BC¹⁰⁺ at a bond length of 0.4: a moment bootstrap for the energy, and which identities to add

An electron moves around two fixed nuclei on the z axis: A, of charge 6, at z = −0.2, and B, of charge 5, at z = 0.2. Its distances are a from A and b from B. E is the ground-state energy. In atomic units, without the constant Coulomb energy between A and B,
  H = −∇²/2 + V, with V = −6/a − 5/b.
A large variational calculation gives E ≈ −32.3180 (computed), and the continuum starts at 0. The task is to prove a lower bound without a basis set.

The configurations are |a − b| ≤ 0.4 ≤ a + b. Let c = (a² + b² − 0.16)/(2ab), the cosine of the angle between the directions to A and B. The lowest state is unique and has no nodes, so it is a function of a and b. With Δ = ∇²,
  |∇a|² = 1, |∇b|² = 1, ∇a·∇b = c, Δa = 2/a, Δb = 2/b.

Let ψ be the lowest state, ⟨X⟩ the mean of X with weight |ψ|², and g = ∇ ln ψ. For any function f, ⟨f(H − E)⟩ = 0, which after integrating by parts reads
  ⟨f|g|²/2 + f(V − E) − Δf/4⟩ = 0.
For any vector field Y, integrating by parts gives
  ⟨Y·g + div Y/2⟩ = 0,
where div(h∇v) = ∇h·∇v + hΔv. Here Y and ∇f must stay bounded near the charges, have no jumps, and grow at most like a power, so that no boundary term is left. The bootstrap keeps a few of these identities, forgets that they come from a wave function, and allows any probability distribution of the configuration and of g that satisfies them. The bound is the lowest energy of any allowed distribution. An identity that this distribution already satisfies can't improve it alone. One that it violates may not either, if other distributions tie with it. To prove a bound, add the identities with multipliers, so that f and Y become sums. Completing the square in g gives
  ⟨f(V − E) − Δf/4 + div Y/2 − |Y|²/(2f)⟩ ≤ 0, provided that f ≥ 0.
So if the function in these brackets is nowhere negative with E₀ in place of E, then (E − E₀)⟨f⟩ ≥ 0, and E ≥ E₀. “Proved” means that this was verified rigorously for all configurations by Bernstein subdivision. Proved bounds are rounded down, and the gaps and their percentages come from the bounds and E as printed. Limits are for ε → 0⁺, and a vanishing probability can still add to a mean that is large there. The distributions are rounded, so they meet even the kept identities only to within about 3% of their terms.

Each round scans a list of 28 simple identities for single additions, taking each f with its matching Y. It also looks for groups, by adding all the identities up to some degree and, if they gain, dropping the least useful in turn. It sets aside additions that gain too little, are numerically doubtful, or would bring more than 6 new identities or 17 in all. Of the rest it keeps the one with the largest estimate of ln(old gap/new gap)/(n + 1), even if another has a better bound. Here n is the number of identities added, and the gap is to the computed E. Any other additions shown are picked afterwards, and only if their bounds are worse and don't nearly tie. The tests on the distributions also come afterwards, and play no part in the choice.

Start with (1), (2) and (3):
  (1) f = 1: ⟨|g|²⟩/2 − 6⟨1/a⟩ − 5⟨1/b⟩ − E = 0.
  (2) Y = ∇a: ⟨∇a·g⟩ + ⟨1/a⟩ = 0.
  (3) Y = ∇b: ⟨∇b·g⟩ + ⟨1/b⟩ = 0.
With f = 1 and Y = 6∇a + 5∇b, E ≥ −61 is proved, which leaves a gap of 29 to the computed E.
The allowed distribution with the lowest energy is about this one (computed), which no wave function has:
  probability 1 at a = 0.2, b = 0.6 (on the axis, on the side of A), with g = −6∇a − 5∇b
  probability 9.3ε at a = 0.4 + ε, b = ε (at B), with g = −6∇a − 5∇b
  probability 6ε at a = ε, b = 0.4 + ε (at A), with g = −6∇a − 5∇b

Round 1. Some of the candidate identities, tested on this distribution with E = −61:
  (4) f = b: ⟨b|g|²⟩/2 − ⟨1/b⟩/2 − 5 − 6⟨b/a⟩ − E⟨b⟩ = 0.
    Here the left side is 36.3 − 5.5 − 5.0 − 32.4 + 36.6 ≈ 30.0.
  (5) Y = b∇a: ⟨b∇a·g⟩ + ⟨b/a⟩ + ⟨c⟩/2 = 0.
    Here the left side is −6.60 + 5.40 + 0.50 ≈ −0.70.
  (6) Y = b∇b: ⟨b∇b·g⟩ + 3/2 = 0.
    Here the left side is −6.60 + 1.50 ≈ −5.10.
  (7) f = a²: ⟨a²|g|²⟩/2 − 3/2 − 5⟨a²/b⟩ − 6⟨a⟩ − E⟨a²⟩ = 0.
    Here the left side is 2.42 − 1.50 − 7.77 − 1.20 + 2.44 ≈ −5.61.
  (8) Y = a²∇a: ⟨a²∇a·g⟩ + 2⟨a⟩ = 0.
    Here the left side is −0.440 + 0.400 ≈ −0.040.
  (9) Y = a²∇b: ⟨a²∇b·g⟩ + ⟨a²/b⟩ + ⟨ac⟩ = 0.
    Here the left side is −0.44 + 1.55 + 0.20 ≈ 1.31.
  (10) f = a: ⟨a|g|²⟩/2 − ⟨1/a⟩/2 − 6 − 5⟨a/b⟩ − E⟨a⟩ = 0.
    Here the left side is 12.1 − 5.5 − 6.0 − 20.3 + 12.2 ≈ −7.5.
  (11) Y = a∇a: ⟨a∇a·g⟩ + 3/2 = 0.
    Here the left side is −2.20 + 1.50 ≈ −0.70.
  (12) Y = a∇b: ⟨a∇b·g⟩ + ⟨a/b⟩ + ⟨c⟩/2 = 0.
    Here the left side is −2.20 + 4.05 + 0.50 ≈ 2.35.
Adding identities to those kept so far would give (computed):
  (4), (5) and (6): E ≥ −36.3
  (7), (8) and (9): E ≥ −36.7
  (10), (11) and (12): E ≥ −36.6
  (4), (11) and (12): E ≥ −34.4
Keep (4), (11) and (12). Leaving one of them out would give, for example (computed):
  (4) and (11) alone: E ≥ −53.8
  (4) and (12) alone: no gain (meaning under about 1% of what is left to gain)
With f = 1 + 0.4b and Y = (8.02 − 11a)∇a + (0.08 + 12.8a)∇b, E ≥ −34.5 is proved, which leaves a gap of 2.2.
The allowed distribution with the lowest energy is about this one (computed), which no wave function has:
  probability 0.46 at a = 0.152, b = 0.552 (on the axis, on the side of A), with g = −5.2∇a − 1.66∇b
  probability 0.28 at a = 0.105, b = 0.295 (between A and B, on the side of A), with g = −6.14∇a − 1.3∇b
  probability 0.26 at a = 0.525, b = 0.226 (on the side of B), with g = −2.06∇a − 6.24∇b
  probability 0.94ε at a = 0.4 + ε, b = ε (at B), with g = −3.62∇a − 5.2∇b

Round 2. Some of the candidate identities, tested on this distribution with E = −34.5:
  (5) as above.
    Here the left side is −2.52 + 2.57 + 0.18 ≈ 0.23.
  (6) as above.
    Here the left side is −1.79 + 1.50 ≈ −0.29.
  (10) as above.
    Here the left side is 6.17 − 3.09 − 6.00 − 6.03 + 8.14 ≈ −0.81.
Adding identities to those kept so far would give (computed):
  (5): E ≥ −33.57
  (6): E ≥ −34.22
  (10): E ≥ −34.24
Keep (5). With f = 1 + 1.37b and Y = (6.31 − 9.9a + 9b)∇a + (1.42 + 12a)∇b, E ≥ −33.61 is proved, which leaves a gap of 1.3.
The allowed distribution with the lowest energy is about this one (computed), which no wave function has:
  probability 0.365 at a = 0.149, b = 0.549 (on the axis, on the side of A), with g = −5.58∇a − 1.83∇b
  probability 0.31 at a = 0.493, b = 0.204 (on the side of B), with g = −2.55∇a − 5.73∇b
  probability 0.17 at a = 0.1, b = 0.3 (between A and B, on the side of A), with g = −5.68∇a − 1.86∇b
  probability 0.14 at a = 0.325, b = 0.075 (between A and B, on the side of B), with g = −3.42∇a − 4.82∇b
  probability 0.015 at a = 1.2, b = 0.8 (on the axis, on the side of B), with g = −0.78∇a − 7.55∇b

Round 3. Some of the candidate identities, tested on this distribution with E = −33.61:
  (10) as above.
    Here the left side is 6.68 − 2.61 − 6.00 − 7.67 + 9.67 ≈ 0.07.
  (13) f = ab: ⟨ab|g|²⟩/2 − ⟨a/b⟩/2 − ⟨b/a⟩/2 − 5⟨a⟩ − 6⟨b⟩ − ⟨c⟩/2 − E⟨ab⟩ = 0.
    Here the left side is 2.26 − 0.77 − 1.01 − 1.44 − 2.02 − 0.13 + 2.82 ≈ −0.29.
  (14) Y = ab∇a: ⟨ab∇a·g⟩ + 3⟨b⟩/2 + ⟨ac⟩/2 = 0.
    Here the left side is −0.546 + 0.506 + 0.052 ≈ 0.012.
  (15) Y = ab∇b: ⟨ab∇b·g⟩ + 3⟨a⟩/2 + ⟨bc⟩/2 = 0.
    Here the left side is −0.554 + 0.432 + 0.095 ≈ −0.027.
  (7) as above.
    Here the left side is 3.16 − 1.50 − 3.07 − 1.73 + 4.08 ≈ 0.94.
  (8) as above.
    Here the left side is −0.685 + 0.575 ≈ −0.110.
  (16) f = b²: ⟨b²|g|²⟩/2 − 3/2 − 6⟨b²/a⟩ − 5⟨b⟩ − E⟨b²⟩ = 0.
    Here the left side is 3.84 − 1.50 − 5.57 − 1.69 + 4.99 ≈ 0.07.
  (17) Y = b²∇a: ⟨b²∇a·g⟩ + ⟨b²/a⟩ + ⟨bc⟩ = 0.
    Here the left side is −1.03 + 0.93 + 0.19 ≈ 0.09.
  (18) Y = b²∇b: ⟨b²∇b·g⟩ + 2⟨b⟩ = 0.
    Here the left side is −0.932 + 0.674 ≈ −0.258.
  (6) as above.
    Here the left side is −1.87 + 1.50 ≈ −0.37.
  (9) as above.
    Here the left side is −0.805 + 0.614 + 0.105 ≈ −0.086.
Adding identities to those kept so far would give (computed):
  (10): no gain
  (13), (14) and (15): E ≥ −33.31
  (16), (17) and (18): E ≥ −33.15
  (6): E ≥ −33.35
  (7), (8) and (9): E ≥ −33.11
Keep (7), (8) and (9). Leaving one of them out would give, for example (computed):
  (7) and (8) alone: E ≥ −33.52
  (7) and (9) alone: E ≥ −33.22
With f = 1 + 1.26b + 3a² and Y = (5.85 + 0.1a + 8b − 6a²)∇a + (1.55 + 6.4a + 27a²)∇b, E ≥ −33.14 is proved, which leaves a gap of 0.82.
The allowed distribution with the lowest energy is about this one (computed), which no wave function has:
  probability 0.31 at a = 0.474, b = 0.202 (on the side of B), with g = −3.2∇a − 5.52∇b
  probability 0.24 at a = 0.235, b = 0.635 (on the axis, on the side of A), with g = −5.4∇a − 2.31∇b
  probability 0.22 at a = 0.13, b = 0.27 (between A and B, on the side of A), with g = −5.7∇a − 2.04∇b
  probability 0.13 at a = 0.072, b = 0.472 (on the axis, on the side of A), with g = −5.96∇a − 1.3∇b
  probability 0.1 at a = 0.32, b = 0.08 (between A and B, on the side of B), with g = −4.2∇a − 4.52∇b

Round 4. Some of the candidate identities, tested on this distribution with E = −33.14:
  (15) as above.
    Here the left side is −0.497 + 0.410 + 0.090 ≈ 0.003.
  (6) as above.
    Here the left side is −1.86 + 1.50 ≈ −0.36.
  (10) as above.
    Here the left side is 6.54 − 2.74 − 6.00 − 6.71 + 9.06 ≈ 0.15.
  (13) as above.
    Here the left side is 2.13 − 0.67 − 1.06 − 1.37 − 2.06 − 0.11 + 2.66 ≈ −0.48.
  (14) as above.
    Here the left side is −0.521 + 0.516 + 0.043 ≈ 0.038.
Adding identities to those kept so far would give (computed):
  (15): no gain
  (6): E ≥ −32.95
  (10): E ≥ −33.10
  (13), (14) and (15): E ≥ −32.60
Keep (13), (14) and (15). Leaving one of them out would give, for example (computed):
  (13) and (14) alone: E ≥ −32.87
With f = 1 + 0.64b + 2.03a² − 1.9ab and Y = (5.651 − 6.25a + 4b + 4a² + 2ab)∇a + (1.424 + 9.7a + 9a² − 16ab)∇b, E ≥ −32.61 is proved, which leaves a gap of 0.29.
The allowed distribution with the lowest energy is about this one (computed), which no wave function has:
  probability 0.216 at a = 0.463, b = 0.169 (on the side of B), with g = −3.19∇a − 4.73∇b
  probability 0.2 at a = 0.155, b = 0.245 (between A and B, on the side of A), with g = −5.15∇a − 2.24∇b
  probability 0.2 at a = 0.19, b = 0.41 (on the side of A), with g = −5.39∇a − 1.97∇b
  probability 0.18 at a = 0.41, b = 0.63 (on the side of A), with g = −5.42∇a − 2.22∇b
  probability 0.16 at a = 0.079, b = 0.479 (on the axis, on the side of A), with g = −5.75∇a − 1.3∇b
  probability 0.044 at a = 0.325, b = 0.075 (between A and B, on the side of B), with g = −3.61∇a − 4.22∇b

Round 5. Some of the candidate identities, tested on this distribution with E = −32.61:
  (16) as above.
    Here the left side is 3.67 − 1.50 − 5.44 − 1.80 + 5.22 ≈ 0.15.
  (17) as above.
    Here the left side is −1.04 + 0.91 + 0.16 ≈ 0.03.
  (18) as above.
    Here the left side is −0.843 + 0.722 ≈ −0.121.
  (10) as above.
    Here the left side is 5.58 − 2.70 − 6.00 − 5.73 + 8.80 ≈ −0.05.
  (6) as above.
    Here the left side is −1.65 + 1.50 ≈ −0.15.
  (19) f = ab²: ⟨ab²|g|²⟩/2 − 3⟨a⟩/2 − ⟨b²/a⟩/2 − 5⟨ab⟩ − 6⟨b²⟩ − ⟨bc⟩ − E⟨ab²⟩ = 0.
    Here the left side is 1.05 − 0.40 − 0.45 − 0.47 − 0.96 − 0.16 + 1.41 ≈ 0.02.
  (20) Y = ab²∇a: ⟨ab²∇a·g⟩ + 3⟨b²⟩/2 + ⟨abc⟩ = 0.
    Here the left side is −0.290 + 0.240 + 0.047 ≈ −0.003.
  (21) Y = ab²∇b: ⟨ab²∇b·g⟩ + 2⟨ab⟩ + ⟨b²c⟩/2 = 0.
    Here the left side is −0.245 + 0.187 + 0.047 ≈ −0.011.
Adding identities to those kept so far would give (computed):
  (16), (17) and (18): E ≥ −32.489
  (10): no gain
  (18): E ≥ −32.579
  (6): E ≥ −32.572
  (19), (20) and (21): E ≥ −32.535
Keep (16), (17) and (18). Leaving one of them out would give, for example (computed):
  (16) and (18) alone: E ≥ −32.577
  (16) and (17) alone: E ≥ −32.539
With f = 1 + 0.351b + 1.1a² − 2.3ab + 1.4b² and Y = (4.503 − 4.29a + 4.1b + 2a² − 7ab + 10b²)∇a + (2.095 + 6.36a + 6a² − 14ab + 1.6b²)∇b, E ≥ −32.496 is proved, which leaves a gap of 0.18.
One more round was tried, but did not end in a better proved bound.

With 16 identities, the gap is 0.62% of the first one, and 0.55% of the binding energy.